Torsional levels of 5-phenylisoxazole

Let φ be the O–C–C–C dihedral angle of 5-phenylisoxazole (SMILES c1ccc(-c2ccno2)cc1). In cm⁻¹, on 2π-periodic functions,

H = −F d²/dφ² + V, F = 0.513, V = 429 − 561 cos 2φ + 118 cos 4φ + 17 cos 6φ.

V was fitted to MP2/def2-TZVP energies along a relaxed scan (rms error 2 cm⁻¹), and F to the inverse reduced moment of inertia; the rounded numbers define H. Let E₀ < E₁ < … be the levels whose states are even in φ and have period π. Bound the ground level E₀ and the spacings above it, and find what they prove about the shape of 5-phenylisoxazole. All claims are about this model, not about experiment.

Bounds, including derived ones, the tabulated min U and any figure marked "at least" or "at most", are rounded outwards (lower ones down, upper ones up). Percentages come from the printed numbers.

Between 0° and 90°, V peaks at 0° (3.0) and 90° (1091.0). The well at 11° has V = 0.65 and V″ = 484.45, so its harmonic quantum is √(2·0.513·484.45) = 22.29 and its harmonic ground level 11.80.

For any S(φ), Barta's inequality with exp S gives E₀ ≥ min U, where U = V − 0.513(S″ + S′²). A cosine series S makes U a polynomial in cos 2φ, whose minimum is checked by Sturm's theorem.

S = 2 cos 2φ gives U ≈ 424.90 − 556.90 cos 2φ + 122.10 cos 4φ + 17.00 cos 6φ, with the minimum 3.06 at 13°.

S = 12.53 cos 2φ − 2.58 cos 4φ gives a U with the minima 6.726 at 11° and 6.852 at 41°.

S = 6.475 cos 2φ + 0.2707 cos 4φ − 0.6037 cos 6φ gives a U with the minima 7.2920 at 8° and 7.2926 at 21°.

cosines in S | best min U found | distance to the upper bound 7.364775, relative to the zero-point energy 6.71 | time
1 | 3.0 | 65% | 70 ms
2 | 6.72 | 9.6% | 100 ms
3 | 7.291 | 1.1% | 100 ms
4 | 7.328 | 0.55% | 200 ms
6 | 7.3622 | 0.038% | 500 ms
8 | 7.36457 | 0.0031% | 600 ms

Excited levels need another argument. Keep cos mφ for even m ≤ M. Within the omitted waves H ≥ 0.513m², and only the first 3 of them couple back, so a finite matrix bounds every level from below. That floor passes E₁ only from m ≈ √(46.22/0.513) = 9.5. The upper ends are Ritz values, and the results after this table use M = 40. Rows that would repeat the one above are left out.

M | E₀ | E₁ | time
8 | [−110, 8] | [7, 83] | 4 ms
16 | [−0.4, 7.4] | [7, 47] | 8 ms
24 | [7.364774, 7.364775] | [46.22063, 46.22100] | 8 ms
32 | [7.364774, 7.364775] | [46.220858, 46.220859] | 10 ms

In this table Barta's bound with 4 cosines is passed at M = 24. The lowest harmonic level, 11.80, is too high by at least 4.4.

With E₁ in [46.220858, 46.220859], the spacing E₁ − E₀ is 38.856 to 38.857. The same truncation works in the other sectors, where the bounds are subtracted before rounding. Among sin mφ with even m, the lowest level is 15.309 to 15.310 above E₀. Among cos mφ with odd m, the lowest level is at most 5×10⁻¹⁰ above E₀. Among sin mφ with odd m, the lowest level is 15.309 to 15.310 above E₀. E₀ provably lies above the hump at 0°.

Gaps and ratios use the printed bounds unless stated. Intermediate decimals and uncertified values are each rounded from full precision, but the harmonic levels use the printed ones.